Six particles with springs and a Gaussian core in two dimensions: the lowest level of each permutation symmetry

Six particles of equal mass move in the two-dimensional continuum at zero total momentum, with H = Σpᵢ²/2m + Σv(rᵢⱼ) over 15 pairs and v(r) = r² + 8 exp(−(r/0.5)²). Units are ħ = m = 1. Functions of their positions are sorted by Young diagrams, from the symmetric [6] to the antisymmetric [1,1,1,1,1,1]. Bound the bottom E of the spectrum for each diagram. Which orderings follow?

Bounds are rounded outwards (lower ones down, upper ones up). Gaps come from the printed numbers.

Pairs. At zero total momentum H is the sum over pairs of ap² + v with a = 2/6 (Hall–Post), so an even pair is above that operator's lowest even level, and an odd pair above its lowest odd one. These are at least 2.378 and 2.786. On average, even pairs outnumber odd ones by the diagram's content, Σ(column − row).
Stars. H is also half the sum, over each choice of a central particle, of the others moving independently around it in ap² + v with a = 1/5 (Lévy-Leblond). They must fill its levels as if each column of the diagram were one kind of fermion. Let Fₙ be the sum of the lowest n states; labels such as 1p count the levels within a partial wave. A column of length n then contributes [(6 − n)Fₙ + nFₙ₋₁]/2. The lowest states are at or above 2.135 (1s), 2.374 (1p ×2) and 2.940 (1d ×2).
diagram | content | even, odd pairs | pairs: E ≥
[6] | 15 | 15, 0 | 35.67
[5,1] | 9 | 12, 3 | 36.89
[4,2] | 5 | 10, 5 | 37.71
[4,1,1] | 3 | 9, 6 | 38.11
[3,3] | 3 | 9, 6 | 38.11
[3,2,1] | 0 | 7.5, 7.5 | 38.73
[3,1,1,1] | −3 | 6, 9 | 39.34
[2,2,2] | −3 | 6, 9 | 39.34
[2,2,1,1] | −5 | 5, 10 | 39.75
[2,1,1,1,1] | −9 | 3, 12 | 40.56
[1,1,1,1,1,1] | −15 | 0, 15 | 41.79
Stars beat pairs for none of these; for [1,1,1,1,1,1] they give 3 F₅ ≥ 38.28.

Upper bounds come from one determinant for each column, a product that has exactly that symmetry because the columns fill nested sets of oscillator orbitals, the lowest being exp(−r²/2s), filled in the order x, y, xx, xy, …. With Q quanta, their internal kinetic energy is (Q + 5)/2s, and their potential energy is a sum of Talmi integrals Iₖ, the means of v in the densities r²ᵏ exp(−r²/2s). As v is convex in r², any tangent α + λr² lies below it, and that solvable problem bounds E from the same side (envelope theory). The gap to the best lower bound is relative to the trial state's kinetic energy.
diagram | Q | ⟨V⟩ | s | E ≤ | envelope: E ≥ | gap
[6] | 0 | 15I₀ | 0.661 | 42.70 | 22.18 | 186%
[5,1] | 1 | 12I₀ + 3I₁ | 0.573 | 43.83 | 24.38 | 133%
[4,2] | 2 | (39/4)I₀ + (9/2)I₁ + (3/4)I₂ | 0.512 | 45.08 | 26.86 | 108%
[4,1,1] | 2 | 9I₀ + 6I₁ | 0.508 | 44.32 | 26.86 | 90%
[3,3] | 3 | (33/4)I₀ + (9/2)I₁ + (9/4)I₂ | 0.468 | 46.70 | 29.58 | 101%
[3,2,1] | 3 | 7I₀ + 7I₁ + I₂ | 0.463 | 45.38 | 29.58 | 77%
[3,1,1,1] | 4 | (23/4)I₀ + (35/4)I₁ − (7/4)I₂ + (9/4)I₃ | 0.435 | 47.48 | 32.48 | 79%
[2,2,2] | 4 | 5I₀ + 8I₁ + 2I₂ | 0.427 | 46.13 | 32.48 | 64%
[2,2,1,1] | 5 | (69/16)I₀ + (153/16)I₁ − (33/16)I₂ + (51/16)I₃ | 0.409 | 48.90 | 35.54 | 75%
[2,1,1,1,1] | 6 | (21/8)I₀ + (93/8)I₁ − (33/8)I₂ + (39/8)I₃ | 0.389 | 50.09 | 38.71 | 67%
[1,1,1,1,1,1] | 8 | 15I₁ − 9I₂ + 9I₃ | 0.36 | 53.20 | 45.29 | 44%

What follows. The bounds order 4 of the 55 pairs of diagrams: [6], [5,1], [4,2] and [4,1,1] are below [1,1,1,1,1,1].